Local energies of the spin-1 Heisenberg ladder with unequal legs, and with a field along z and biquadratic exchange

Each cell n ∈ ℤ has spins aₙ and bₙ of length 1 (ħ = 1), and

H = Σₙ [aₙ·aₙ₊₁ + 1.5 bₙ·bₙ₊₁ + 0.5 aₙ·bₙ − 1.5 (aᶻₙ + bᶻₙ) − 0.5 (aₙ·aₙ₊₁)²].

Bound the ground-state energy per cell, e, by Barta's inequality with Jastrow functions.

Bounds are rounded outwards (lower ones down, upper ones and ⟨H⟩ up), but values after ≈ are rounded to the nearest. Gaps come from the printed bounds.

Turning a₁, b₂, a₃, b₄, … by π about z leaves no positive off-diagonal element. The ground state is then nonnegative, so for any ψ > 0, e is an average of the local energy Hψ/ψ per cell over configurations, and at least its minimum. For spins of length s and z component m, put ψ = φ Π √binomial(2s, s + m). A step from m to m ± 1 then contributes s ∓ m in place of a square root. A pattern lists the sites in the order a₁, b₁, a₂, … and repeats. In patterns, +, 0 and − are m = 1, 0 and −1.

For φ = 1 the local energy is −0.5 on ++, −3 on +0, 0.5 on +−, −4.5 on 00, −9.5 on ++−−, −8.75 on +0−+ and −11.5 on +−−+, and a search of all patterns finds nothing lower than −11.5.

For φ = Πₙ u^((aᶻₙ)² + (bᶻₙ)²), lowering aᶻₙ and raising aᶻₙ₊₁ multiplies φ by u^(−2aᶻₙ + 2aᶻₙ₊₁ + 2); lowering bᶻₙ and raising bᶻₙ₊₁, by u^(−2bᶻₙ + 2bᶻₙ₊₁ + 2); lowering aᶻₙ and raising bᶻₙ, by u^(−2aᶻₙ + 2bᶻₙ + 2); lowering aᶻₙ twice and raising aᶻₙ₊₁ twice, by 1 (with the values before the move).

pattern | local energy | at u = 7/5
++ | −0.5 | −0.5000
+0 | −1.5 − 1.5u² | −4.4400
+− | 1.5 − u⁻² | 0.9898
00 | −1 − 3.5u² | −7.8600
+0−0 | −3 − 3u⁻² − 1.5u² | −7.4706
+−−+ | −4.5 − 7u⁻² | −8.0714

Each piece of the local energy depends on at most three consecutive spins, so a configuration is a path through overlapping words, and the lowest is a cycle. The table shows a few, including the lowest from a search of them all, the pattern +−−+, so e ≥ −113/14 ≈ −8.0714.

For φ = Πₙ u^((aᶻₙ)²) v^(aᶻₙbᶻₙ) w^((bᶻₙ)²) t^(bᶻₙaᶻₙ₊₁), lowering aᶻₙ and raising aᶻₙ₊₁ multiplies φ by u^(−2aᶻₙ + 2aᶻₙ₊₁ + 2) v^(−bᶻₙ + bᶻₙ₊₁) t^(−bᶻₙ₋₁ + bᶻₙ); lowering bᶻₙ and raising bᶻₙ₊₁, by v^(−aᶻₙ + aᶻₙ₊₁) w^(−2bᶻₙ + 2bᶻₙ₊₁ + 2) t^(−aᶻₙ₊₁ + aᶻₙ₊₂); lowering aᶻₙ and raising bᶻₙ, by u^(−2aᶻₙ + 1) v^(aᶻₙ − bᶻₙ − 1) w^(2bᶻₙ + 1) t^(−bᶻₙ₋₁ + aᶻₙ₊₁); lowering aᶻₙ twice and raising aᶻₙ₊₁ twice, by v^(−2bᶻₙ + 2bᶻₙ₊₁) t^(−2bᶻₙ₋₁ + 2bᶻₙ).

pattern | local energy | at u = 11/8, v = 15/13, w = 15/11, t = 5/4
++ | −0.5 | −0.5000
+0 | −1 − 0.5u⁻¹wt − 1.5w² | −4.4091
+− | 1.5 − u⁻¹vw⁻¹t² | 0.5385
0+ | −1 − 0.5uw⁻¹t − 1.5u² | −4.4661
00 | −1 − 1.5(w² + u²) − 0.5uv⁻¹w | −7.4377
++−− | −3 − 3(u⁻²v⁻²t² + v⁻²w⁻²t²) − 0.5v⁻⁴t⁴ | −7.4444
+−−+ | −4 − 3(u⁻²v²t⁻² + v²w⁻²t⁻²) − u⁻¹vw⁻¹t⁻² − 0.5v⁴t⁻⁴ | −7.4836
0+0− | −2.5 − 3w⁻² − 0.5uw⁻¹t⁻¹ − 0.75(u²v⁻²t² + u²v²t⁻²) | −7.3890

With words of five spins, the search finds no cycle below the pattern +−−+, so e ≥ −7.4836.

For φ = Πₙ u^(bᶻₙ) v^(aᶻₙbᶻₙ) w^(aᶻₙaᶻₙ₊₁) t^(bᶻₙbᶻₙ₊₁), lowering aᶻₙ and raising aᶻₙ₊₁ multiplies φ by v^(−bᶻₙ + bᶻₙ₊₁) w^(−aᶻₙ₋₁ + aᶻₙ − aᶻₙ₊₁ + aᶻₙ₊₂ − 1); lowering bᶻₙ and raising bᶻₙ₊₁, by v^(−aᶻₙ + aᶻₙ₊₁) t^(−bᶻₙ₋₁ + bᶻₙ − bᶻₙ₊₁ + bᶻₙ₊₂ − 1); lowering aᶻₙ and raising bᶻₙ, by u v^(aᶻₙ − bᶻₙ − 1) w^(−aᶻₙ₋₁ − aᶻₙ₊₁) t^(bᶻₙ₋₁ + bᶻₙ₊₁); lowering aᶻₙ twice and raising aᶻₙ₊₁ twice, by v^(−2bᶻₙ + 2bᶻₙ₊₁) w^(−2aᶻₙ₋₁ + 2aᶻₙ₊₂).

pattern | local energy | at u = 5/4, v = 9/10, w = 7/9, t = 7/10
++ | −0.5 | −0.5000
+0 | −1 − 1.5t⁻¹ − 0.5uw⁻² | −4.1760
+− | 1.5 − uvw⁻²t⁻² | −2.2953
0+ | −1 − 0.5u⁻¹t⁻² − 1.5w⁻¹ | −3.7449
++−− | −3 − 0.5v⁻⁴w⁴ − 3(v⁻²t³ + v⁻²w³) | −6.2919
+−−+ | −4 − 0.5(u⁻¹vw²t² + v⁴w⁴ + uvw²t²) − 3(v²t³ + v²w³) | −6.3703
+0+0−0 | −2 − (1/6)u⁻¹w² − 0.5(v⁻²t⁻¹ + t⁻¹ + v²t⁻¹) − 2w − (1/3)u | −6.2276
0+000000 | −2.5 − 0.125(u⁻¹v⁻¹t⁻¹ + u⁻¹ + uv⁻¹t) − 0.0625(u⁻¹v⁻¹ + uv⁻¹) − 0.375(v⁻¹w⁻¹ + t⁻² + vw⁻¹) − 0.75w⁻¹ | −5.7219
++++−−+0++−0−− | −10/7 − (1/14)(u⁻¹ + v⁻⁴w⁻⁴ + v⁻⁴ + v⁻²w⁻⁴ + u) − (3/7)(v⁻²w⁻¹ + v⁻²w + v⁻¹w⁻¹ + v⁻¹w) − (3/14)(v⁻²t⁻¹ + t⁻¹) − (8/7)v⁻² | −6.39173

With words of seven spins, the search finds no cycle below the pattern ++++−−+0++−0−−, so e ≥ −6.3918.

A matrix-product state of bond dimension 32 gives e ≤ −5.250. Each row below optimizes one factor for every product of z components of its type, but for the conserved total, whose factor affects only ⟨H⟩ and is tuned for that. Distances count places in the order above. The factors printed above were simplified, so a row of the same type can do better. A gap is the distance to −5.250 as a fraction of that bound's depth below the infinite-temperature energy of −2/3.

products | factors | e ≥ | gap | some lowest patterns | ⟨H⟩ in ψ | time without ⟨H⟩
one site | 3 | −8.00001 | 60% | 00, +−−+ | −4.026 | 0.02 s
pairs, distance ≤ 1 | 5 | −7.454 | 48% | 00, ++−−, +−−+ | −3.679 | 0.03 s
pairs, distance ≤ 2 | 7 | −6.096 | 18% | +−−+, +0+0−0, 0+000000 | −4.948 | 0.1 s
pairs, distance ≤ 3 | 9 | −6.079 | 18% | +−−+, 0+000000, +++−−++−++−− | −4.939 | 0.8 s
degree ≤ 4, distance ≤ 1 | 11 | −7.386 | 47% | 00, ++−−, +0−0 | −3.246 | 0.1 s
degree ≤ 4, distance ≤ 2 | 27 | −5.718 | 10% | +−−+, +00+00−0, +−0+0−0++−−+ | −5.011 | 2 s

So local energies and that state give −5.718 ≤ e ≤ −5.250. The lower bound comes from the optimized factors of the row “degree ≤ 4, distance ≤ 2”, by a separate certificate that is not printed. For comparison, locally translation-invariant density matrices on six spins give e ≥ −5.532 (1 s), a gap of 0.282, which is 1.7 times narrower than the 0.468 of local energies. Altogether, with those density matrices, −5.532 ≤ e ≤ −5.250.